Lowest level of a hexomino with free, attractive and hard walls

· · · A
B C D E
F · · ·

In the union of these 6 unit squares, a particle has the energy ∫|∇ψ|² + ∮αψ², so that ∂ψ/∂n + αψ = 0 on the boundary. Here α = ∞ (hard, ψ = 0) along the left of BF; α = −1 along the right of F and the bottom of F; and α = 0 (free, or Neumann) on every other wall. Bound the lowest eigenvalue λ, in the continuum, and decide its sign. How does λ respond to a change of one wall?

Bounds are rounded outwards (lower ones down, upper ones up). Gaps come from the printed numbers.

Along a straight run of squares, the energy per unit probability is at least the lowest level of an interval with the same length and end coefficients.

direction | runs | length | α at the ends | level ≥
along x | A | 1 | 0, 0 | 0
along x | BCDE | 4 | 0, ∞ | 0.154
along x | F | 1 | −1, ∞ | 0
along y | AE | 2 | 0, 0 | 0
along y | BF | 2 | −1, 0 | −1.067
along y | C, D | 1 | 0, 0 | 0

No square's two runs are cheaper than F's, so slicing gives λ ≥ −1.067.

From above, try a piecewise bilinear ψ with these corner values:

 ·  ·  ·  0  0
 0  1  1  0  0
 0  3  1  0  0
 0 16  ·  ·  ·

Summed over A to F, ∫|∇ψ|² = (0 + 34 + 16 + 6 + 0 + 964)/6 = 170 and ∫ψ² = (0 + 52 + 88 + 12 + 0 + 1252)/36 = 39. The integral of ψ² is 569/3 where α = −1. So λ ≤ −59/117 ≤ −0.5042.

Hersch's method gives each shared edge its own number p, and adds p∫ψ² over that edge to the energy on one side and −p∫ψ² on the other, which changes nothing in total. Each square then separates into intervals with these Robin coefficients at their ends (α at walls), and λ is at least the lowest square's level. The table gives each interval's two coefficients and its ground state, with rounded constants and coordinates measured within the square, and adds up the exact levels, each rounded down.

square | x ends: ground state | y ends: ground state | level ≥
A | (0, 0): 1 | (−0.59, 0): cosh(0.852(1−y)) | −0.727
B | (∞, 0.86): sin(1.98x) | (−2.1, 0): cosh(2.16(1−y)) | 3.922 − 4.653 = −0.731
C | (−0.86, 0.86): exp(−0.86x) | (0, 0): 1 | −0.740
D | (−0.86, 0.89): sinh(0.853(1−x) + 1.9) | (0, 0): 1 | −0.729
E | (−0.89, 0): cosh(1.11(1−x)) | (0, 0.59): cos(0.700y) | −1.228 + 0.490 = −0.738
F | (∞, −1): x | (−1, 2.1): sinh(0.861(1−y) + 0.44) | −0.741

Hence λ ≥ −0.741, set by F. Subdividing tightens this. Each row below uses the optimal p on its grid for the lower bound, and Rayleigh–Ritz with piecewise biquadratic functions for the upper one. The best trial state's kinetic energy is 4.39. Graded parts grow as 1:3:5:… from both ends.

parts per side | numbers p | functions | lower | upper | gap/kinetic energy | time
1 | 5 | 34 | −0.741 | −0.655 | 2.0% | 9 ms
2 equal | 34 | 116 | −0.720 | −0.675 | 1.0% | 20 ms
4 graded | 164 | 424 | −0.697 | −0.684 | 0.30% | 30 ms
8 graded | 712 | 1616 | −0.6895 | −0.6863 | 0.073% | 80 ms
16 graded | 2960 | 6304 | −0.68742 | −0.68658 | 0.019% | 0.3 s

The attraction pulls λ below zero, which the bilinear trial state is the first to prove.

With a single wall changed, the same two methods give these enclosures of λ, for seven of the eight walls.

wall | α | lower | upper
left of BF | ∞ → 0 | −2.198 | −2.196
bottom of F | −1 → 0 | 0.1005 | 0.1006
right of F | −1 → 0 | 0.1118 | 0.1120
top of BCD | 0 → ∞ | −0.6413 | −0.6397
bottom of CDE | 0 → ∞ | −0.506 | −0.470
right of AE | 0 → ∞ | −0.6870 | −0.6854
top of A | 0 → ∞ | −0.6876 | −0.6861